Bosons with three-body repulsion on the ladder with unequal legs at filling 1

Each site of the infinite ladder with unequal legs (one leg of A sites and one of B sites) holds any number of bosons, n = b†b. An A site (1/2 of all) has 2 AA bonds and 1 rung bond, and a B site has 2 BB bonds and 1 rung bond.
H = −Σ_AA K_ij − Σ_BB K_ij − ½ Σ_rung K_ij + Σ u_i, with K_ij = b_i†b_j + h.c. and u = (10/3)n(n − 1)(n − 2), to which B sites add 6n.
Bound e, the lowest energy per site at mean density ⟨n⟩ = 1.

Bounds and percentage ranges are rounded outwards (lower ends down, upper ends up). Gaps and other percentages come from the printed numbers.

Anderson's bound writes H as a sum of overlapping cluster Hamiltonians h, each at least its lowest level. A chemical potential handles the density: replacing u by v = u − 2.5n shifts e by −2.5. Each h conserves N = Σ n, so small N can be diagonalized (levels at or near the minimum are rounded down, to certified floors). For the tail of large N, h is bounded by a sum of one-site floors, since ±K_ij ≤ n_i + n_j.
An AA bond has h = −K₁₂ + 0.4(v₁ + v₂). On |1, 1⟩, |2, 0⟩ (symmetrized) it is [−2, −2; −2, −2]. For N = 0…4 the lowest levels are 0, −2, −4, −5.292, −5.3064. For whole n the floor is (4/3)n³ − 4n² + (2/3)n ≥ 5n − 14 on each end, so h ≥ 5N − 28, which is at least −3 from N = 5 on.
A BB bond has h = −K₁₂ + 0.4(v₁ + v₂). On |1, 1⟩, |2, 0⟩ (symmetrized) it is [2.8, −2; −2, 2.8]. For N = 0…2 the lowest levels are 0, 0.4, 0.8. For whole n the floor is (4/3)n³ − 4n² + (46/15)n ≥ 0 on each end, so h ≥ 0 for all N.
A rung bond, from A to B, has h = −½K₁₂ + 0.2v₁ + 0.2v₂. On |0, 2⟩, |1, 1⟩, |2, 0⟩ it is [1.4, −½√2, 0; −½√2, 0.2, −½√2; 0, −½√2, −1]. For N = 0…4 the lowest levels are 0, −0.681, −1.3621, −1.052, −0.295. For whole n the floor is (2/3)n³ − 2n² + (1/3)n ≥ 3n − 8 on A and (2/3)n³ − 2n² + (23/15)n ≥ 3n − 5.6 on B, so h ≥ 3N − 13.6, which is at least 1.4 from N = 5 on.
So e ≥ 2.5 + 1/2 × (−5.3064) + 1/2 × 0 + 1/2 × (−1.3621) ≥ −0.835.

Trial states bound e from above. The best Gutzwiller product of one-site states that was found has probabilities P(0), P(1), … ≈ 0.012, 0.232, 0.731, 0.025, <0.001, … with |⟨b⟩| = 0.87 on A, and 0.789, 0.191, 0.020, <0.001, … with |⟨b⟩| = 0.48 on B. From its unrounded amplitudes, on-site energy 0.944 and hopping −1.194 give e ≤ −0.250. Products of clusters of 2 sites, holding 1/2 of the AA bonds and 1/2 of the BB bonds, give −0.307. Matrix-product states of bond dimension 2, 4, 8 and 12 give −0.370, −0.410, −0.417 and −0.417.

In the table, a cluster's bonds first have equal weights within a class, each with its share of its ends. Then each u, n and bond gets its own weight. The chemical potential is optimized for every entry. Sectors up to the listed N are certified one by one, on symmetric states, which hold the lowest level by Perron–Frobenius. A star is all the bonds at one site. A double star is a bond and every bond that touches it. 'With all neighbours' adds every adjacent site, and all bonds among them. Gaps from the reweighted bounds to −0.417 are relative to T = 1.20, the size of the hopping energy in the matrix-product state.
clusters | sites | N ≤ | states in the largest sector | e ≥ (equal) | e ≥ (reweighted) | gap | seconds
bonds | 2, 2, 2 | 24 | 25 | −0.835 | −0.684 | 22% | 0.5
stars | 4, 4 | 10 | 161 | −0.591 | −0.530 | 9.4% | 0.7
4-rings | 4 | 10 | 146 | −0.650 | −0.650 | 19% | 0.1
double stars | 6, 6, 6 | 15 | 7752 | −0.547 | −0.487 | 5.8% | 13
two 4-rings on one bond | 6 | 15 | 7872 | −0.529 | −0.521 | 8.7% | 3
bonds with all neighbours | 6, 6, 6 | 15 | 7872 | −0.536 | −0.483 | 5.5% | 15

Once averaged over the lattice's symmetries, a state has the same ⟨n⟩, ⟨u⟩ and ⟨K⟩ throughout each class, and reweighting exploits that. The optimum of the equally weighted bonds with all neighbours has these uncertified averages (leaving out a cluster whose bonds' best weights are nearly 0, where any missing share lies):
part | averages | its best share of the class's u or K
α: 2 A sites of degree 3 | ⟨n⟩ = 1.86, ⟨u⟩ = 0.67 | 0.76
β: 2 A sites of degree 1 | ⟨n⟩ = 1.91, ⟨u⟩ = 0.85 | 0.23
γ: 2 B sites of degree 2 | ⟨n⟩ = 0.24, ⟨u⟩ = 1.42 | 0.96
1 AA bond α–α | ⟨K⟩ = 1.64 | 0.45
2 AA bonds α–β | ⟨K⟩ = 1.94 | 0.54
2 rung bonds α–γ | ⟨K⟩ = 1.00 | 0.98
1 BB bond γ–γ | ⟨K⟩ = 0.47 | 0.95
δ: 2 B sites of degree 3 | ⟨n⟩ = 0.09, ⟨u⟩ = 0.54 | 0.03
ε: 2 B sites of degree 1 | ⟨n⟩ = 0.03, ⟨u⟩ = 0.21 | <0.01
ζ: 2 A sites of degree 2 | ⟨n⟩ = 1.90, ⟨u⟩ = 0.67 | <0.01
1 BB bond δ–δ | ⟨K⟩ = 0.17 | 0.02
2 BB bonds δ–ε | ⟨K⟩ = 0.11 | 0.03
2 rung bonds δ–ζ | ⟨K⟩ = 0.72 | 0.01
1 AA bond ζ–ζ | ⟨K⟩ = 1.96 | <0.01
After reweighting, ⟨u⟩ = 0.44 to 0.60 on A sites, ⟨u⟩ = 0.93 on B sites, ⟨K⟩ = 1.77 on AA bonds, ⟨K⟩ = 0.84 on rung bonds and ⟨K⟩ = 0.30 on BB bonds. Leaving the weights of n, of u or of the bonds unoptimized gives −0.515, −0.516 or −0.524. With all weights free, also making equivalent sites agree on every P(n) up to n = 4 gives −0.482. Thus −0.482 ≤ e ≤ −0.417, and the Gutzwiller bound is too high by 13% to 20% of T.

With the hopping scaled by s, using reweighted two 4-rings on one bond:
s | e ≥ | Gutzwiller e ≤ | its largest |⟨b⟩|
1/4 | −0.026 | 0.001 | 0
1/2 | −0.109 | 0.001 | 0
3/4 | −0.265 | −0.026 | 0.58
5/4 | −0.888 | −0.596 | 0.97
3/2 | −1.326 | −1.008 | 1.02
2 | −2.312 | −1.944 | 1.07
As e is concave in s, the true hopping energy at s = 1 is at least (−1.326 + 0.417)/0.5 = −1.818 and at most (−0.417 + 0.109)/0.5 = −0.616.